Temple–Kato bounds from the top down for a quadratic-plus-quartic potential in three dimensions

(a) A particle in three dimensions has H = −∇² + V with V = r⁴ + r²/4 (ħ²/2m = 1). E₀ < E₁ < … are its levels with angular momentum ℓ = 1. Starting from a crude lower bound on E₂, enclose E₁ and then E₀.
(b) As in (a), with V = 2r⁴ + r²/4.

Bounds are rounded outwards (lower ones down, upper ones up), and energy variances are rounded up. Gaps and percentages come from the rounded numbers as printed.

(a) Writing ψ = rYf(r), with Y a spherical harmonic, makes f a radial function in 5 dimensions, with ∇²f = f″ + 4f′/r and weight r⁴.

The harmonic potential V₀ = 25r²/4 has levels eₙ = (5/2)(4n + 5). Since
  V − V₀ + 9 = r⁴ − 6r² + 9 = (r² − 3)² ≥ 0
min–max gives E₂ ≥ 65/2 − 9 = 47/2.

Write η for a state's mean energy and σ² for its variance. For χ = (r² − 7/6)φ with φ = e^(−5r²/4), (H − 17)χ = (r⁶ − 43r⁴/6 + 25r²/2 − 19/4)φ. Averaging over the normalized φ², ⟨rⁿ⁺²⟩/⟨rⁿ⟩ = (n + 5)/5, so ⟨r²⟩ = 1, ⟨r⁴⟩ = 7/5, ⟨r⁶⟩ = 63/25, ⟨r⁸⟩ = 693/125, ⟨r¹⁰⟩ = 9009/625 and ⟨r¹²⟩ = 27027/625. Then
  ‖χ‖² = ⟨r⁴ − 7r²/3 + 49/36⟩ = 7/5 − 7/3 + 49/36 = 77/180
  (χ, (H − 17)χ) = ⟨r⁸ − 25r⁶/3 + 751r⁴/36 − 58r²/3 + 133/24⟩ = 693/125 − 21 + 5257/180 − 58/3 + 133/24 = −379/9000
  ‖(H − 17)χ‖² = ⟨r¹² − 43r¹⁰/3 + 2749r⁸/36 − 566r⁶/3 + 673r⁴/3 − 475r²/4 + 361/16⟩ = 27027/625 − 129129/625 + 211673/500 − 11886/25 + 4711/15 − 475/4 + 361/16 = 72659/30000
so η₁ = 17 + (−379/9000)/(77/180) = 65071/3850 and σ₁² = (72659/30000)/(77/180) − (379/3850)² < 5.66. As (H − E₁)(H − 47/2) ≥ 0, E₁ ≥ 65071/3850 − 5.66/(47/2 − 65071/3850) > 16.0437.

Now E₁ ≥ 16 serves in Temple's inequality for the lowest level. For f = (1 + r²/2)φ with φ = e^(−5r²/4), (H − 7)f = (r⁶/2 − 2r⁴ + 7r²/4 + 1/2)φ. With the same moments,
  ‖f‖² = ⟨r⁴/4 + r² + 1⟩ = 7/20 + 1 + 1 = 47/20
  (f, (H − 7)f) = ⟨r⁸/4 − r⁶/2 − 9r⁴/8 + 2r² + 1/2⟩ = 693/500 − 63/50 − 63/40 + 2 + 1/2 = 1051/1000
  ‖(H − 7)f‖² = ⟨r¹²/4 − 2r¹⁰ + 23r⁸/4 − 13r⁶/2 + 17r⁴/16 + 7r²/4 + 1/4⟩ = 27027/2500 − 18018/625 + 15939/500 − 819/50 + 119/80 + 7/4 + 1/4 = 387/400
so η = 7 + (1051/1000)/(47/20) = 17501/2350 and σ² = (387/400)/(47/20) − (1051/2350)² < 0.212. Thus E₀ ≥ 17501/2350 − 0.212/(16 − 17501/2350) > 7.4224.

Since E₀ ≤ 17501/2350, also (H − 17501/2350)(H − E₁) ≥ 0, and χ gives Kato's E₁ ≤ 65071/3850 + 5.66/(65071/3850 − 17501/2350) < 17.5003.

So 7.4224 ≤ E₀ ≤ 7.4473, a gap of 0.33% of the height above the bottom of the well. Numerically (uncertified) E₀ ≈ 7.43775. On the same scale the lower bound misses it by 0.21%, and the upper by 0.13%. The interval 16.0437 ≤ E₁ ≤ 17.5003, around the numerical 16.49938, is 16% of the numerical spacing.

(b) The harmonic potential V₀ = 9r² has levels eₙ = 3(4n + 5). Since
  V − V₀ + 77/8 = 2r⁴ − 35r²/4 + 77/8 = 2(r² − 35/16)² + 7/128 ≥ 0
min–max gives E₂ ≥ 39 − 77/8 = 235/8.

For χ = (r² − 1)φ with φ = e^(−3r²/2), (H − 21)χ = (2r⁶ − 43r⁴/4 + 59r²/4 − 4)φ. Averaging over the normalized φ², ⟨rⁿ⁺²⟩/⟨rⁿ⟩ = (n + 5)/6, so ⟨r²⟩ = 5/6, ⟨r⁴⟩ = 35/36, ⟨r⁶⟩ = 35/24, ⟨r⁸⟩ = 385/144, ⟨r¹⁰⟩ = 5005/864 and ⟨r¹²⟩ = 25025/1728. Then
  ‖χ‖² = ⟨r⁴ − 2r² + 1⟩ = 35/36 − 5/3 + 1 = 11/36
  (χ, (H − 21)χ) = ⟨2r⁸ − 51r⁶/4 + 51r⁴/2 − 75r²/4 + 4⟩ = 385/72 − 595/32 + 595/24 − 125/8 + 4 = −23/288
  ‖(H − 21)χ‖² = ⟨4r¹² − 43r¹⁰ + 2793r⁸/16 − 2665r⁶/8 + 4857r⁴/16 − 118r² + 16⟩ = 25025/432 − 215215/864 + 358435/768 − 93275/192 + 56665/192 − 295/3 + 16 = 5849/2304
so η₁ = 21 + (−23/288)/(11/36) = 1825/88 and σ₁² = (5849/2304)/(11/36) − (23/88)² < 8.24. As (H − E₁)(H − 235/8) ≥ 0, E₁ ≥ 1825/88 − 8.24/(235/8 − 1825/88) > 19.784.

Now E₁ ≥ 39/2 serves in Temple's inequality for the lowest level. For f = φ = e^(−5r²/4), (H − 25/2)f = (2r⁴ − 6r²)φ. Averaging over the normalized φ², ⟨rⁿ⁺²⟩/⟨rⁿ⟩ = (n + 5)/5, so ⟨r²⟩ = 1, ⟨r⁴⟩ = 7/5, ⟨r⁶⟩ = 63/25 and ⟨r⁸⟩ = 693/125. Then
  (f, (H − 25/2)f) = ⟨2r⁴ − 6r²⟩ = 14/5 − 6 = −16/5
  ‖(H − 25/2)f‖² = ⟨4r⁸ − 24r⁶ + 36r⁴⟩ = 2772/125 − 1512/25 + 252/5 = 1512/125
so η = 25/2 − 16/5 = 93/10 and σ² = 1512/125 − (16/5)² = 232/125. Thus E₀ ≥ 93/10 − (232/125)/(39/2 − 93/10) = 23251/2550 > 9.118.

Since E₀ ≤ 93/10, also (H − 93/10)(H − E₁) ≥ 0, and χ gives Kato's E₁ ≤ 1825/88 + 8.24/(1825/88 − 93/10) < 21.460.

So 9.118 ≤ E₀ ≤ 9.300, a gap of 2.0% of the height above the bottom of the well. Numerically (uncertified) E₀ ≈ 9.2186. On the same scale the lower bound misses it by 1.1%, and the upper by 0.88%. The interval 19.784 ≤ E₁ ≤ 21.460, around the numerical 20.5713, is 15% of the numerical spacing.